Certifying the spin gap of a C₁₂H₁₂ non-Kekulé diradical with one hexagon in the Pariser–Parr–Pople model

The molecule is C₁₂H₁₂, with the SMILES [CH2]C(=C)C=Cc1ccccc1[CH2]. Its 12 carbons, numbered in that order, have one π orbital each, and the 12 bonds are 1–2–3, 4–5–…–12, 2–4 and 6–11. The Hamiltonian is H = −t Σ hᵢⱼ + U Σ nᵢ↑nᵢ↓ + Σ Vᵢⱼ(nᵢ − 1)(nⱼ − 1), where hᵢⱼ = Σσ (c†ᵢσ cⱼσ + h.c.) hops along a bond. Here t = 2.4 eV and U = 11.26 eV. The geometry is idealized as flat, with bonds of 1.4 Å, regular rings, radial bonds from the rings and 120° angles in the chains; 1–2–4–5, 2–4–5–6 and 4–5–6–11 are trans. The last sum has each pair of atoms once. At r Å apart, Vᵢⱼ is Ohno's form U/√(1 + (Ur/14.4)²) rounded to 0.01 eV, which at the shortest distances gives 7.59 eV at 1.40 Å, 5.25 eV at 2.425 Å and 4.68 eV at 2.80 Å.

For 12 π electrons in this finite lattice model, E(S) is the lowest energy with total spin S. Which spin lies lowest, and by how much?

Bounds are rounded outwards (lower ones down, upper ones up). Gaps and ratios come from the rounded numbers.

The Hückel levels are ±5.379, ±4.418, ±3.143, ±2.920, ±1.506 and 0 (twice) eV, so 12 free electrons leave an open shell, with two in the two orbitals at 0 eV. That level is spanned by |1⟩ − |3⟩ and |1⟩ − |4⟩ + |6⟩ − |8⟩ + |10⟩ − 2|12⟩. Atoms 1, 3, 4, 6, 8, 10 and 12 form one sublattice, against five in the other, so Ovchinnikov's rule suggests S = 1. The table has the first four of the seven possible spins.

S | multiplets | free electrons | E(S) ≤ (Lanczos vector)
0 | 226,512 | −34.73 | −24.812
1 | 382,239 | −34.73 | −24.914
2 | 196,625 | −31.72 | −22.582
3 | 44,044 | −25.88 | −18.348

The trial states suggest Δ = E(0) − E(1) ≈ 0.102 eV, but a positive lower bound on Δ needs a lower bound on E(0) above −24.914 eV. We minimize ⟨H⟩ over moments for which ⟨A†B⟩ is a positive semidefinite matrix, and verify the dual solution in interval arithmetic. The sector enters as ⟨A†Z⟩ = 0 for Z = Σnᵢ − 12 and the total Sᶻ − S and S⁺, which annihilate a multiplet's top state. Moments are averaged over particle–hole conjugation. Rung 0 draws A and B from 1, cᵢσ, nᵢ, nᵢ↑nᵢ↓, cᵢ↑cᵢ↓ and the spins Sᵢ, and each later rung adds a family, all together with adjoints, spin-rotated images and i ↔ j.

rung | added | moments | seconds | E(0) ≥ | E(1) ≥ | Δ ≥ | Δ ≤
0 | – | 311 and 552 | 0.3 | −34.730 | −34.730 | −9.816 | 9.918
1 | nᵢ↓cᵢ↑ on the 12 atoms | 408 and 750 | 0.7 | −29.960 | −29.464 | −5.046 | 4.652
2 | c†ᵢσ cⱼσ′ and cᵢσ cⱼσ′ on the 12 bonds | 879 and 1869 | 5.7 | −26.655 | −26.269 | −1.741 | 1.457
3 | Sᶻᵢcⱼ↑ + S⁻ᵢcⱼ↓ on the 12 bonds | 1221 and 2553 | 12 | −26.084 | −25.933 | −1.170 | 1.121
4 | nᵢcⱼ↑ on the 12 bonds | 1767 and 3660 | 28 | −25.741 | −25.601 | −0.827 | 0.789

No rung proves Δ > 0: the last leaves 0.929 eV between the bounds on E(0), which is 9.1 times the expected gap. The differences of each rung's two lower bounds, −0.496, −0.386, −0.151 and −0.140 eV from rung 1 on, are only estimates, and rungs 1, 2, 3 and 4 have the sign opposite to the trial states'.

Fixing Sᶻ = 0 alone could never prove this order, since the triplet has such a component too. At rung 2 the bound with no condition on the spin is −26.733 eV, against −26.655 eV for S = 0.

Some uncertified moments at rung 4, beside the trial states', are:

moment | S = 0, optimum | S = 0, trial | S = 1, optimum | S = 1, trial
⟨Sᶻ₁⟩ | 0.000 | 0.000 | 0.305 | 0.308
⟨Sᶻ₂⟩ | 0.000 | 0.000 | −0.066 | −0.077
⟨Sᶻ₃⟩ | 0.000 | 0.000 | 0.299 | 0.301
⟨Sᶻ₄⟩ | 0.000 | 0.000 | 0.088 | 0.092
⟨Sᶻ₅⟩ | 0.000 | 0.000 | −0.034 | −0.064
⟨Sᶻ₆⟩ | 0.000 | 0.000 | 0.066 | 0.090
⟨Sᶻ₇⟩ | 0.000 | 0.000 | −0.013 | −0.044
⟨Sᶻ₈⟩ | 0.000 | 0.000 | 0.059 | 0.080
⟨h₁₂⟩ | 1.181 | 1.230 | 1.181 | 1.208
⟨h₂₃⟩ | 1.191 | 1.256 | 1.194 | 1.229
⟨h₂₄⟩ | 0.843 | 0.648 | 0.824 | 0.731
⟨h₄₅⟩ | 1.484 | 1.645 | 1.464 | 1.556
⟨h₅₆⟩ | 0.913 | 0.713 | 0.929 | 0.819
⟨h₆₇⟩ | 1.174 | 1.246 | 1.158 | 1.182
⟨h₆,₁₁⟩ | 0.972 | 0.997 | 0.959 | 0.965
⟨h₇₈⟩ | 1.283 | 1.249 | 1.292 | 1.300
electrons per orbital at −2.920 | 1.944 | 1.924 | 1.939 | 1.929
electrons per orbital at −1.506 | 1.855 | 1.863 | 1.823 | 1.860
electrons per orbital at 0.000 | 1.000 | 1.000 | 1.000 | 1.000
electrons per orbital at 1.506 | 0.145 | 0.138 | 0.178 | 0.140

For the plain Hubbard model on the same graph, in units of t, the first rungs give these lower bounds on Δ.

model | E(1) ≤ | E(0) ≤ | difference | rung 1 | rung 2 | rung 3
Hubbard, U = 1t | −11.897 | −11.862 | 0.035 | −0.330 | −0.301 | −0.122
Hubbard, U = 2t | −9.757 | −9.711 | 0.046 | −0.690 | −0.628 | −0.257
Hubbard, U = 4t | −6.702 | −6.648 | 0.054 | −1.203 | −1.089 | −0.453